Ranking five arrangements of BeHeH⁵⁺ at R = 2 bohr

Two electrons move in the continuum around fixed charges Z = 4, 2 and 1. In atomic units Ĥ is the sum of h = −∇²/2 − ΣZ/r for each electron and the Coulomb energies among the electrons and among the centres. With R = 2, the shapes are:
(a) He, Be and H lie on a line in that order, with spacing R (C∞v)
(b) Be, H and He lie on a line in that order, with spacing R (C∞v)
(c) Be, He and H lie on a line in that order, with spacing R (C∞v)
(d) He and H are each a distance R from Be, at an angle of 90° (Cs)
(e) Be and He are each a distance R from H, at an angle of 90° (Cs)
How are their lowest singlets and triplets ordered?

Bounds are rounded outwards (lower ones down, upper ones up). Widths come from the printed bounds.

Each shape's own Coulomb energy, and certified bounds on its lowest one-electron levels, are:

shape | centres' energy | lower bounds on the levels of h
(a) | 4/2 + 8/2 + 2/4 = 6.5 | 1σ −9.508, 2σ −4.407, 3σ −3.472
(b) | 2/2 + 4/2 + 8/4 = 5 | 1σ −9.015, 2σ −3.629, 3σ −3.414
(c) | 2/2 + 8/2 + 4/4 = 6 | 1σ −9.256, 2σ −4.574, 1π −3.219
(d) | 4/2 + 8/2 + 2/2.828 ≈ 6.707 | 1a′ −9.505, 2a′ −4.525, 3a′ −3.665
(e) | 2/2 + 4/2 + 8/2.8284 ≈ 5.828 | 1a′ −9.233, 2a′ −4.079, 3a′ −3.566

The electrons' repulsion is positive, so filling those levels gives a lower bound, called bare. Bazley's bound restores part of the repulsion, by the Cauchy–Schwarz inequality 1/r₁₂ ≥ (Q r₁₂ Q)⁻¹ on a set Q of orbital pairs. Correlated Gaussians give the upper bound. If that lies below Bazley's bound ρ on the next level of the same symmetry (or a later one, if several are treated together), their residual, weighted by the inverse kinetic energy, gives a third lower bound (Temple and Lehmann). The lowest singlet has no node and so is totally symmetric, while for other spins the lower bounds are taken over every symmetry and Gaussians are tried in the likeliest. The leading configurations' weights are uncertified. Energies below include the centres' own, unrounded. Each enclosure's width is divided by the difference between the table's highest and lowest upper bounds, and braces group overlapping enclosures.

singlet | lowest found | bare | Bazley | best enclosure | width
(a) | ¹Σ⁺ (1σ)² 98% | −12.516 | −10.376 | [−10.1586976, −10.1586786] | 0.0027%
(b) | ¹Σ⁺ (1σ)² 98% | −13.030 | −10.900 | [−10.65961797, −10.65961065] | 0.0010%
(c) | ¹Σ⁺ (1σ)² 98% | −12.512 | −10.386 | [−10.1653526, −10.1653336] | 0.0027%
(d) | ¹A′ (1a′)² 98% | −12.303 | −10.177 | [−9.9576689, −9.9576386] | 0.0043%
(e) | ¹A′ (1a′)² 98% | −12.638 | −10.512 | [−10.2474208, −10.2474005] | 0.0029%

So (b) < (e) < (c) < (a) < (d), with (b) the lowest of these by at least 0.41218985. Of 10 comparisons with the upper bounds, the bare bounds settle 0, Bazley's 5 and the best 10. Without the centres' energy the order is (d) < (a) < (c) < (e) < (b).

triplet | lowest found | bare | Bazley | best enclosure | width
(a) | ³Σ⁺ 1σ 2σ 98% | −7.415 | −6.830 | [−6.8172657, −6.8171791] | 0.015%
(b) | ³Σ⁺ 1σ 2σ 79% | −7.644 | −7.320 | [−7.304580, −7.304355] | 0.039%
(c) | ³Σ⁺ 1σ 2σ 98% | −7.830 | −7.278 | [−7.2703558, −7.2702822] | 0.013%
(d) | ³A′ 1a′ 2a′ 98% | −7.323 | −6.738 | [−6.720558, −6.720377] | 0.031%
(e) | ³A′ 1a′ 2a′ 96% | −7.484 | −7.062 | [−7.016321, −7.016067] | 0.043%

So (b) < (c) < (e) < (a) < (d), with (b) the lowest of these by at least 0.0339992. Of 10 comparisons with the upper bounds, the bare bounds settle 0, Bazley's 10 and the best 10. Without the centres' energy the order is (d) < (a) < (c) < (e) < (b).